Boundary terms in a cluster bound for the Hubbard model of poly(2,5-thiazolylene vinylene)

An infinite chain of C5H3NS units is modelled by one π orbital on each of the sites A, C, D, F, G (carbon); B (imine nitrogen); E (sulfur). Each cell's bonds, with the far end's cell offset in brackets, are of eight types:
  α: A–B, with t = 2.6
  β: C–D, with t = 2.6
  γ: F–G, with t = 2.6
  δ: B–C, with t = 2.2
  ζ: D–F, with t = 2.2
  θ: G–A(1), with t = 2.2
  ι: A–E, with t = 1.7
  ν: D–E, with t = 1.7
Coordination numbers are 3 for A and D, and 2 for B, C, E, F and G.

  H = −Σ_bonds t T_ij + Σ_sites [(U/2) q_i² + ε q_i],

with T_ij = Σ_σ (c†_iσ c_jσ + h.c.) and q_i = n_i − Z_i. Here U = 4; ε = 0, Z = 1 on A, C, D, F and G; ε = −1.2, Z = 1 on B; ε = 0, Z = 2 on E. Energies are in eV. There are n = 8/7 electrons per site, or 8 per cell, and e is the ground-state energy per site.

Take the clusters I = A0 B0 C0 D0 E0 F0 and II = F0 G0 A1 B1 C1 D1, with sites numbered 1 to 6 in that order. Sites are named by position, so B1 is site B of cell 1. Which equalities between the means of equivalent operators raise their lower bound on e most, starting from equal weights?

Bounds are rounded outwards (lower ones down, upper ones up). Gaps and percentages come from the printed numbers.

Averaging a ground state over the lattice's symmetries keeps its energy and gives equivalent terms equal means. So if a cluster operator h has the same total coefficient, for each type of term, as one cell of H − μ Σ q_i, then 7e = ⟨h⟩, which is at least the lowest level λ of h over all sectors of particle number and Sᶻ. Each bound has its own best μ, and a cluster's means refer to a mixture of the lowest states of h with the right density. Cluster I has the bonds α 12, β 34, δ 23, ζ 46, ι 15, ν 45. Cluster II has the bonds α 34, β 56, γ 12, δ 45, θ 23. Equal weights on all their symmetric copies give
  h on I = −1.3(T_12 + T_34) − 1.1 T_23 − 2.2 T_46 − 1.7(T_15 + T_45) + (q_1² + q_2² + q_3² + q_4² + q_6²) + 2 q_5² − 0.6 q_2 − μ[0.5(q_1 + q_2 + q_3 + q_4 + q_6) + q_5],
  h on II = −1.3(T_34 + T_56) − 2.6 T_12 − 1.1 T_45 − 2.2 T_23 + (q_1² + q_3² + q_4² + q_5² + q_6²) + 2 q_2² − 0.6 q_4 − μ[0.5(q_1 + q_3 + q_4 + q_5 + q_6) + q_2],
and, adding the two λ, e ≥ −2.4121 at μ ≈ 1.14. The largest sector has 400 states. Some of the means that should agree are (uncertified)
  q_2² in I 0.438, q_4² in II 0.378;
  q_2 in I 0.242, q_4 in II 0.119;
  q_4² in I 0.432, q_6² in II 0.328;
  T_12 in I 1.430, T_34 in II 1.520;
  T_34 in I 0.870, T_56 in II 1.719;
  T_23 in I 1.082, T_45 in II 0.784;
  q_1 in I −0.040, q_3 in II −0.079;
  q_3 in I 0.124, q_5 in II −0.009;
  q_6 in I 0.128, q_1 in II −0.080.

Upper bounds come from trial states. Uncorrelated sites, filled at random so as to minimize just the on-site terms, have energy 0. A Hartree–Fock state with no appreciable local spins and about equal densities on equivalent sites gives e ≤ −2.0360. Matrix-product states of bond dimension 16, 40 and 100 give e ≤ −2.1259, −2.1342 and −2.1346. A gap is the distance from a lower bound to −2.1346, relative to the energy 2.1346 gained over the uncorrelated sites.

If operators O₁ and O₂ are equivalent in the lattice, a multiple of O₁ − O₂ may be added to h, and the best one forces ⟨O₁⟩ = ⟨O₂⟩. We write S_i for the spin at i, Y_ij = Σ_σ (c†_iσ c_jσ + h.c.)(n_i,−σ − n_j,−σ)² and S_ij = ½ c†_i σ c_j + h.c. (σ being the Pauli matrices). For the five types of operator whose means disagree most, among simple ones on up to three orbitals, imposing just the most violated relation gives
  Y_56 in II − Y_34 in I, with mean 1.040: e ≥ −2.3591;
  T_56 in II − T_34 in I, with mean 0.849: e ≥ −2.3622;
  q_3² T_56 in II − q_1² T_34 in I, with mean 0.335: e ≥ −2.3938;
  S_3·S_4 in I − S_5·S_6 in II, with mean 0.327: e ≥ −2.3640;
  T_23 in I − T_45 in II, with mean 0.298: e ≥ −2.4075.
Each step below makes such trials and keeps the best, reoptimizing all coefficients. An arrow is a translation, and ~ another symmetry.
step | O₁ | O₂ | their sites | ⟨O₁⟩, ⟨O₂⟩ before | both after | lower bound | its rise as a share of the starting gap
1 | Y_56 in II | Y_34 in I | C1 D1 → C0 D0 | 1.587, 0.547 | 0.881 | −2.3591 | 19%
2 | S_6·S_35 in II | S_4·S_13 in I | D1 A1 C1 → D0 A0 C0 | 0.292, 0.096 | 0.141 | −2.3465 | 4.5%
3 | q_4² T_12 in I | q_6² T_34 in II | D0 A0 B0 → D1 A1 B1 | 0.620, 0.387 | 0.572 | −2.3412 | 1.9%
4 | T_56 in II | T_34 in I | C1 D1 → C0 D0 | 1.324, 1.183 | 1.261 | −2.3331 | 2.9%
5 | q_2 T_34 in I | q_4 T_56 in II | B0 C0 D0 → B1 C1 D1 | 0.377, 0.166 | 0.274 | −2.3294 | 1.3%
6 | q_1² in II | q_6² in I | F0 → F0 | 0.381, 0.277 | 0.344 | −2.3244 | 1.8%
7 | q_6 T_34 in II | q_4 T_12 in I | D1 A1 B1 → D0 A0 B0 | 0.280, −0.002 | 0.027 | −2.3218 | 0.9%
8 | Y_14 in I | Y_36 in II | A0 D0 → A1 D1 | −0.199, −0.325 | −0.222 | −2.3202 | 0.6%
9 | q_4² T_23 in I | q_6² T_45 in II | D0 B0 C0 → D1 B1 C1 | 0.489, 0.370 | 0.459 | −2.3187 | 0.5%
10 | S_5·S_36 in II | S_3·S_14 in I | C1 A1 D1 → C0 A0 D0 | 0.115, 0.043 | 0.063 | −2.3169 | 0.6%
11 | q_6 T_45 in II | q_4 T_23 in I | D1 B1 C1 → D0 B0 C0 | 0.135, 0.037 | 0.055 | −2.3153 | 0.6%
12 | S_3·S_4 in I | S_5·S_6 in II | C0 D0 → C1 D1 | −0.185, −0.238 | −0.190 | −2.3141 | 0.4%

At step 2 the largest mismatch, 0.293 between T_14 in I and T_36 in II, would have gained 0.0050, against 0.0126 for the one kept. Steps 1, 2, 3, 5, 7, 8, 9, 10, 11 and 12 bring in operators that h did not contain. Rounded to three decimals, the final certificate, at μ = 0.479, adds to h
  0.05(Y_56 in II − Y_34 in I) + 0.208(S_6·S_35 in II − S_4·S_13 in I) + 0.476(q_4² T_12 in I − q_6² T_34 in II) + 0.837(T_56 in II − T_34 in I) + 0.286(q_2 T_34 in I − q_4 T_56 in II) + 0.821(q_1² in II − q_6² in I) + 0.011(q_6 T_34 in II − q_4 T_12 in I) + 0.267(Y_14 in I − Y_36 in II) + 0.216(q_4² T_23 in I − q_6² T_45 in II) + 0.62(S_5·S_36 in II − S_3·S_14 in I) + 0.249(q_6 T_45 in II − q_4 T_23 in I) + 0.324(S_3·S_4 in I − S_5·S_6 in II).
With 0, 1, 2, … electrons the lowest levels are about 14.93, 7.37, 1.66, −1.80, −5.10, −7.20, −8.60, −8.843, −8.816, −7.11, −4.76, −1.41, 2.38 on I; 10.10, 4.39, −0.44, −3.73, −6.51, −7.355, −7.356, −7.356, −7.02, −5.44, −3.35, 0.61, 5.54 on II. The proved minima give e ≥ [−8.8430 − 7.3562]/7 ≥ −2.3142. A separate certificate, not shown, has less rounded coefficients, and its own minima over all particle numbers give −2.3141.

Optimizing the weights of H's terms imposes 13 relations and gives −2.3203. Whole families, with P_ij = c†_i↑ c†_i↓ c_j↓ c_j↑ + h.c., X_ij = Σ_σ (c†_iσ c_jσ + h.c.)(n_i,−σ − ½) and R_kij = c†_k↑ c†_k↓ (c_i↓ c_j↑ + c_j↓ c_i↑) + h.c., add to that:
family | more relations | lower bound | share of that gap closed
+ S_k·S_ij | 12 | −2.3077 | 6.8%
+ R_kij | 12 | −2.3131 | 3.9%
+ q_k² T_ij | 12 | −2.3134 | 3.7%
+ q_k S_i·S_j | 12 | −2.3137 | 3.6%
+ S_i·S_j | 6 | −2.3145 | 3.1%
+ q_k T_ij | 12 | −2.3145 | 3.1%
+ T_ij | 3 | −2.3146 | 3.1%
+ q_k² S_i·S_j | 12 | −2.3148 | 3.0%
+ X_ij | 12 | −2.3150 | 2.9%
+ Y_ij | 6 | −2.3166 | 2.0%
+ q_i q_j² | 12 | −2.3172 | 1.7%
+ P_ij | 6 | −2.3184 | 1.0%
+ q_i q_j | 6 | −2.3188 | 0.8%
+ q_k q_i q_j | 4 | −2.3195 | 0.4%
+ q_i² q_j² | 6 | −2.3200 | 0.2%
+ the families on up to two orbitals together | 57 | −2.3047 | 8.4%
+ the families on up to three orbitals together | 133 | −2.3004 | 11%
The first eight families' largest mismatches at the optimized weights are S_6·S_35 in II 0.237 against S_4·S_13 in I 0.107; R_314 in I −0.054 against R_536 in II −0.151; q_2² T_14 in I −0.148 against q_4² T_36 in II −0.276; q_3 S_1·S_2 in I −0.026 against q_5 S_3·S_4 in II −0.053; S_1·S_4 in I −0.024 against S_3·S_6 in II −0.094; q_2 T_14 in I −0.032 against q_4 T_36 in II −0.132; T_14 in I −0.375 against T_36 in II −0.603; q_3² S_1·S_4 in I −0.005 against q_5² S_3·S_6 in II −0.038.
The last row took 24 s from a warm start, and the twelve chosen relations reach 88% of its gain over their starting point.

The gap 0.1658 of the best bound splits among the terms of H by the difference of their uncertified means:
term | coefficient per site | mean in the bound | in the best trial state | part of the gap
q_i² on C | 2/7 | 0.374 | 0.388 | 0.004
q_i² on D | 2/7 | 0.418 | 0.399 | −0.005
q_i² on E | 2/7 | 0.321 | 0.299 | −0.006
q_i² on F | 2/7 | 0.341 | 0.370 | 0.008
q_i² on G | 2/7 | 0.386 | 0.370 | −0.005
T_ij on α bonds | −13/35 | 1.361 | 1.408 | −0.017
T_ij on β bonds | −13/35 | 1.218 | 1.444 | −0.084
T_ij on δ bonds | −11/35 | 1.116 | 1.015 | 0.032
T_ij on ζ bonds | −11/35 | 1.306 | 0.787 | 0.163
T_ij on θ bonds | −11/35 | 1.010 | 0.787 | 0.070
T_ij on ι bonds | −17/70 | 0.978 | 0.833 | 0.035
T_ij on ν bonds | −17/70 | 0.658 | 0.770 | −0.027
Four smaller terms, not listed, make up −0.002.

Result: −2.3004 ≤ e ≤ −2.1346 eV, a gap of 7.8%. The lower bound comes from adding the families on up to three orbitals together, by a separate certificate that is not shown. The best mean-field energy found, −2.0360, is too high by 0.0986 to 0.2644.